Casimir bounds for a Heisenberg magnet on a graph of eight sites and ten bonds

Site i has spin sᵢ and spin vector Sᵢ (ħ = 1). Enclose the lowest eigenvalue E₀ of
  (a) H = 3S₁·S₂ + S₂·S₃ + S₂·S₄ + 3S₃·S₄ + S₃·S₅ + S₄·S₆ + 4S₅·S₆ + 4S₅·S₇ + 4S₆·S₇ + 3S₇·S₈, with all spins 3/2
  (b) H = S₁·S₂ + S₂·S₃ + S₂·S₄ + S₃·S₄ + S₃·S₅ + S₄·S₆ + S₅·S₆ + S₅·S₇ + S₆·S₇ + S₇·S₈, with spin 1 on sites 1, 2, 7 and 8; 3/2 on sites 3, 4, 5 and 6
  (c) H = S₁·S₂ + S₂·S₃ + S₂·S₄ + S₃·S₄ + S₃·S₅ + S₄·S₆ + S₅·S₆ + S₅·S₇ + S₆·S₇ + S₇·S₈, with spin 1/2 on sites 1, 2, 7 and 8; 5/2 on sites 3, 4, 5 and 6

(a) Giving each term its own lowest eigenvalue, E₀ ≥ −375/4. Larger blocks can do better, and the addition of angular momenta solves some of them.

If the spins of two groups of sites add up to p ≥ q, the scalar product of their spin vectors is at least −q(p + 1). Allowing stars (a site with some of its neighbours), write H as the sum of the left sides in
  2S₁·S₂ ≥ −2·(3/2)·(5/2) = −15/2
  3S₃·S₄ ≥ −3·(3/2)·(5/2) = −45/4
  2S₅·S₆ ≥ −15/2
  S₂·(S₁ + S₃ + S₄) ≥ −(3/2)·(11/2) = −33/4
  S₅·(S₃ + S₆ + S₇) ≥ −33/4
  S₆·(S₄ + S₅ + S₇) ≥ −33/4
  3S₇·(S₅ + S₆ + S₈) ≥ −3·(3/2)·(11/2) = −99/4
The shared terms add up: 2 + 1 = 3 for S₁·S₂; 2 + 1 + 1 = 4 for S₅·S₆; 1 + 3 = 4 for S₅·S₇, S₆·S₇. So E₀ ≥ −303/4 = −75.75.

Over all pairs of a group with total spin S, Σ Sᵢ·Sⱼ = [S(S+1) − Σ sᵢ(sᵢ+1)]/2. Allowing fully connected groups, write H as the sum of the left sides in
  3S₁·S₂ ≥ −45/4
  3S₇·S₈ ≥ −45/4
  S₃·(S₄ + S₅) ≥ −(3/2)·4 = −6
  S₄·(S₃ + S₆) ≥ −6
  S₂·S₃ + S₂·S₄ + S₃·S₄ ≥ (3/4 − 3·(15/4))/2 = −21/4
  4[S₅·S₆ + S₅·S₇ + S₆·S₇] ≥ 4(3/4 − 3·(15/4))/2 = −21
Here 1 + 1 + 1 = 3 for S₃·S₄. So E₀ ≥ −243/4 = −60.75. Allowing bipartite blocks (two groups with every bond between them) gains nothing.

For an upper bound, take the state with
  S₃ + S₆ (spin 3) and S₄ + S₅ (spin 3) coupled to spin 0, with scalar product −12
  the singlets S₁·S₂ = S₇·S₈ = −15/4
In a group of sites at its largest spin p, Sᵢ acts as sᵢ/p times the group's spin, and an inner bond gives sᵢsⱼ. A bond between separate factors of the state gives ⟨Sᵢᶻ⟩⟨Sⱼᶻ⟩. This gives ⟨H⟩ = 3·(−15/4) + 3·(−3) − 3 − 3 + 4·(−3) + 3·(−15/4) = −99/2 = −49.5.

Hence −60.75 ≤ E₀ ≤ −49.5, a gap of 23% of the trial energy's depth below the spectrum's mean (at 0).

(b) Term by term, E₀ ≥ −29.

Allowing stars, write H as the sum of the left sides in
  (1/2)S₁·S₂ ≥ −(1/2)·1·2 = −1
  (1/2)S₇·S₈ ≥ −1
  (1/2)S₂·(S₁ + S₃ + S₄) ≥ −(1/2)·1·5 = −5/2
  (1/2)S₃·(S₂ + S₄ + S₅) ≥ −(1/2)·(3/2)·5 = −15/4
  (1/2)S₄·(S₂ + S₃ + S₆) ≥ −15/4
  (1/2)S₅·(S₃ + S₆ + S₇) ≥ −15/4
  (1/2)S₆·(S₄ + S₅ + S₇) ≥ −15/4
  (1/2)S₇·(S₅ + S₆ + S₈) ≥ −5/2
Here 1/2 + 1/2 = 1 for S₁·S₂, S₇·S₈, S₂·S₃, S₂·S₄, S₃·S₄, S₃·S₅, S₄·S₆, S₅·S₆, S₅·S₇, S₆·S₇. So E₀ ≥ −22.

Allowing fully connected groups, write H as the sum of the left sides in
  S₁·S₂ ≥ −1·2 = −2
  S₃·S₅ ≥ −(3/2)·(5/2) = −15/4
  S₄·S₆ ≥ −15/4
  S₇·S₈ ≥ −2
  S₂·S₃ + S₂·S₄ + S₃·S₄ ≥ (0 − 2 − 2·(15/4))/2 = −19/4
  S₅·S₆ + S₅·S₇ + S₆·S₇ ≥ (0 − 2·(15/4) − 2)/2 = −19/4
So E₀ ≥ −21. Allowing bipartite blocks gains nothing.

For an upper bound, take the state with
  S₃ + S₆ (spin 3) and S₄ + S₅ (spin 3) coupled to spin 0, with scalar product −12
  the singlets S₁·S₂ = S₇·S₈ = −2
This gives ⟨H⟩ = −2 − 3 − 3 − 3 − 3 − 2 = −16.

Hence −21 ≤ E₀ ≤ −16, a gap of 31% of the trial energy's depth below the spectrum's mean (at 0). Numerically (uncertified) E₀ ≈ −16.5931, so the lower bound has 88% of the slack.

(c) Term by term, E₀ ≥ −87/2.

Allowing stars, write H as the sum of the left sides in
  (1/2)S₁·S₂ ≥ −(1/2)·(1/2)·(3/2) = −3/8
  (1/2)S₇·S₈ ≥ −3/8
  (1/2)S₂·(S₁ + S₃ + S₄) ≥ −(1/2)·(1/2)·(13/2) = −13/8
  (1/2)S₃·(S₂ + S₄ + S₅) ≥ −(1/2)·(5/2)·(13/2) = −65/8
  (1/2)S₄·(S₂ + S₃ + S₆) ≥ −65/8
  (1/2)S₅·(S₃ + S₆ + S₇) ≥ −65/8
  (1/2)S₆·(S₄ + S₅ + S₇) ≥ −65/8
  (1/2)S₇·(S₅ + S₆ + S₈) ≥ −13/8
Here 1/2 + 1/2 = 1 for S₁·S₂, S₇·S₈, S₂·S₃, S₂·S₄, S₃·S₄, S₃·S₅, S₄·S₆, S₅·S₆, S₅·S₇, S₆·S₇. So E₀ ≥ −73/2 = −36.5. Allowing fully connected groups gains nothing. Allowing bipartite blocks gains nothing.

For an upper bound, take the state with
  S₃ + S₆ (spin 5) and S₄ + S₅ (spin 5) coupled to spin 0, with scalar product −30
  the singlets S₁·S₂ = S₇·S₈ = −3/4
This gives ⟨H⟩ = −3/4 − 15/2 − 15/2 − 15/2 − 15/2 − 3/4 = −63/2 = −31.5.

Hence −36.5 ≤ E₀ ≤ −31.5, a gap of 16% of the trial energy's depth below the spectrum's mean (at 0). Numerically E₀ ≈ −31.7071, so the lower bound has 96% of the slack.